Interstitial ordering on the tetragonal lattice of chains, with V₁, V₂, V₃ and W

The infinite tetragonal lattice of chains consists of the integer points (x, y, z), with metric R² = 3x² + 3y² + z². Each site has an occupation n = 0 or 1, and H = Σ V nᵢnⱼ + Σ W nᵢnⱼnₖ, counting each pair once, with couplings labelled by symmetry class. The particles model guest atoms in the parallel tunnels of a framework, ignoring any lower symmetry of the host. W acts on every image of the right triangle (0,0,0), (1,0,0), (0,0,1) (8 per site).

class | R² | example | pairs per site
1 | 1 | (0,0,0) to (0,0,1) | 1
2 | 3 | (0,0,0) to (1,0,0) | 2
3 | 4 | (0,0,0) to (1,0,1), Δz = ±1 | 4

Bound the least energy per site E₀ at each filling θ from 0 to 1, for (V₁, V₂, V₃, W) = (6, 4, 5, 1), (6, −2, 3, 1), (20, 7, −4, 4), (4, 1, 1, 1) and (4, 2, 1, 1).

With spatial averages θ = ⟨n⟩, P = ⟨nᵢnⱼ⟩ and T = ⟨nᵢnⱼnₖ⟩, the energy per site is E = V₁P₁ + 2V₂P₂ + 4V₃P₃ + 8WT. An inequality that holds in every state of a small cluster can be averaged over all the cluster's symmetry images. That makes it a linear constraint on these moments in any configuration, periodic or not. Below, a, b, c, … are the values on a cluster's sites, in order, and brackets give the classes of their pairs. Coexisting domains of two structures attain the chord between their points (θ, E). Kanamori's method proves a chord to be E₀ by writing E minus the chord as a sum of nonnegative terms.

For (6, 4, 5, 1), E = 6P₁ + 8P₂ + 20P₃ + 8T. A search of periodic cells suggests these structures, with moments (θ, P₁, P₂, P₃, T):
I: the empty lattice; (0, 0, 0, 0, 0); E = 0
II: particles only where 2x + 2y + z ≡ 0 mod 4 (4-site cell); (1/4, 0, 0, 0, 0); E = 0
III: particles only where x + y ≡ 0 mod 2 (2-site cell); (1/2, 1/2, 0, 0, 0); E = 3
IV: vacancies only where 2x + 2y + z ≡ 0 mod 4 (4-site cell); (3/4, 1/2, 1/2, 1/2, 1/4); E = 19
V: the full lattice; (1, 1, 1, 1, 1); E = 42

Chord I–II is exact, as E = 6P₁ + 8P₂ + 20P₃ + 8T ≥ 0.
On the rectangle a (0,0,0), b (1,0,0), c (0,0,1), d (1,0,1) [ac, bd in class 1; ab, cd in 2; ad, bc in 3], the integer N = a+b+c+d has ⟨N⟩ = 4θ and ⟨N²⟩ = 4θ + 4P₁ + 4P₂ + 4P₃, so (N−1)(N−2) ≥ 0 gives L₁ = 1 − 4θ + 2P₁ + 2P₂ + 2P₃ ≥ 0.
Chord II–III is exact, as E − (12θ − 3) = 3L₁ + 2P₂ + 14P₃ + 8T ≥ 0.
On (0,0,0), (1,0,1) [in class 3], L₂ = ⟨(1−a)(1−b)⟩ = 1 − 2θ + P₃ ≥ 0.
On (0,0,0), (1,0,0) [in class 2], L₃ = ⟨(1−a)(1−b)⟩ = 1 − 2θ + P₂ ≥ 0.
On the right triangle a (0,0,0), b (1,0,0), c (0,0,1) [ac in 1; ab in 2; abc in T], L₄ = ⟨a(1−b)(1−c)⟩ = θ − P₁ − P₂ + T ≥ 0.
On the sites of L₁, N = a+b+c+d has ⟨N⟩ = 4θ and ⟨N²⟩ = 4θ + 4P₁ + 4P₂ + 4P₃, so (N−2)(N−3) ≥ 0 gives L₅ = 3 − 8θ + 2P₁ + 2P₂ + 2P₃ ≥ 0.
Chord III–IV is exact, as E − (64θ − 29) = 6L₂ + 2L₃ + 8L₄ + 7L₅ ≥ 0.
On (0,0,0), (0,0,1) [in class 1], L₆ = ⟨(1−a)(1−b)⟩ = 1 − 2θ + P₁ ≥ 0.
Chord IV–V is exact, as E − (92θ − 50) = 20L₂ + 16L₃ + 8L₄ + 14L₆ ≥ 0.

So at chemical potential μ the ground state has θ = 1/4 for 0 < μ < 12, θ = 1/2 for 12 < μ < 64 and θ = 3/4 for 64 < μ < 92. A linear program at fixed θ also bounds E₀, starting from the range that the one-site moment leaves each term alone (Fréchet's inequalities). The table gives its bound at the θ of II, III and IV as larger clusters are admitted, and the worst gap there, relative to the 13/2 by which III beats a random arrangement with the same θ, which has E = 19/2.

θ | 1/4 | 1/2 | 3/4 | gap
each term alone (Fréchet) | 0 | 0 | 19 | 46%
plus L on ≤ 3 sites | 0 | 0 | 19 | 46%
plus L on ≤ 4 sites | 0 | 3 | 19 | 0

For (6, −2, 3, 1), E = 6P₁ − 4P₂ + 12P₃ + 8T. The candidates are:
I: θ = 0, E = 0
VI: particles only where z ≡ 0 mod 2 (2-site cell); (1/2, 0, 1/2, 0, 0); E = −2
IV: θ = 3/4, E = 9
V: θ = 1, E = 22

Chord I–VI is exact, as E + 4θ = 4L₄ + 10P₁ + 12P₃ + 4T ≥ 0.
Chord VI–IV is exact, as E − (44θ − 24) = 8L₂ + 8L₄ + 2L₅ + 10L₆ ≥ 0.
Chord IV–V is exact, as E − (52θ − 30) = 12L₂ + 4L₃ + 8L₄ + 14L₆ ≥ 0.
So θ = 1/2 for −4 < μ < 44 and θ = 3/4 for 44 < μ < 52.

For (20, 7, −4, 4), E = 20P₁ + 14P₂ − 16P₃ + 32T. The candidates are:
I: θ = 0, E = 0
VII: particles only where x + y + z ≡ 0 mod 2 (2-site cell); (1/2, 0, 0, 1/2, 0); E = −8
IV: θ = 3/4, E = 17
V: θ = 1, E = 50

On (0,0,0), (1,0,0), (0,0,1) [ab in 2; bc in 3; abc in T], L₇ = ⟨b(1−a)(1−c)⟩ = θ − P₂ − P₃ + T ≥ 0.
Chord I–VII is exact, as E + 16θ = 16L₇ + 20P₁ + 30P₂ + 16T ≥ 0.
Chord VII–IV is exact, as E − (100θ − 58) = 30L₃ + 8L₅ + 4L₆ + 32L₇ ≥ 0.
Chord IV–V is exact, as E − (132θ − 82) = 46L₃ + 16L₄ + 36L₆ + 16L₇ ≥ 0.
So θ = 1/2 for −16 < μ < 100 and θ = 3/4 for 100 < μ < 132.

For (4, 1, 1, 1), E = 4P₁ + 2P₂ + 4P₃ + 8T. The candidates are:
I: θ = 0, E = 0
II: θ = 1/4, E = 0
VI: θ = 1/2, E = 1
IV: θ = 3/4, E = 7
V: θ = 1, E = 18

Chord I–II is exact, as E = 4P₁ + 2P₂ + 4P₃ + 8T ≥ 0.
Chord II–VI is exact, as E − (4θ − 1) = L₁ + 2P₁ + 2P₃ + 8T ≥ 0.
On the rectangle a (0,0,0), b (1,0,0), c (0,0,1), d (1,0,1), add these lines, whose means follow the arrows:
  a + b + c + d → 4θ
  −2(ac + bd) → −4P₁
  −2(ab + cd) → −4P₂
  −2(ad + bc) → −4P₃
  3(abc + abd + acd + bcd) → 12T
Over 2⁴ states the least sum is 0, so L₈ = θ − P₁ − P₂ − P₃ + 3T ≥ 0.
Chord VI–IV is exact, as E − (24θ − 11) = 2L₄ + (11/3)L₅ + 2L₇ + (4/3)L₈ ≥ 0.
Chord IV–V is exact, as E − (44θ − 26) = 12L₂ + 10L₃ + 4L₆ + 8L₇ ≥ 0.
So θ = 1/4 for 0 < μ < 4, θ = 1/2 for 4 < μ < 24 and θ = 3/4 for 24 < μ < 44.

For (4, 2, 1, 1), E = 4P₁ + 4P₂ + 4P₃ + 8T. The candidates are:
I: θ = 0, E = 0
II: θ = 1/4, E = 0
VII: θ = 1/2, E = 2
IV: θ = 3/4, E = 8
V: θ = 1, E = 20

Chord I–II is exact, as E = 4P₁ + 4P₂ + 4P₃ + 8T ≥ 0.
Chord II–VII is exact, as E − (8θ − 2) = 2L₁ + 8T ≥ 0.
Chord VII–IV is exact, as E − (24θ − 10) = (10/3)L₅ + (8/3)L₈ ≥ 0.
Chord IV–V is exact, as E − (48θ − 28) = 12L₂ + 12L₃ + 4L₆ + 8L₇ ≥ 0.
So θ = 1/4 for 0 < μ < 8, θ = 1/2 for 8 < μ < 24 and θ = 3/4 for 24 < μ < 48.

The searches whose results were kept took 0.8 s.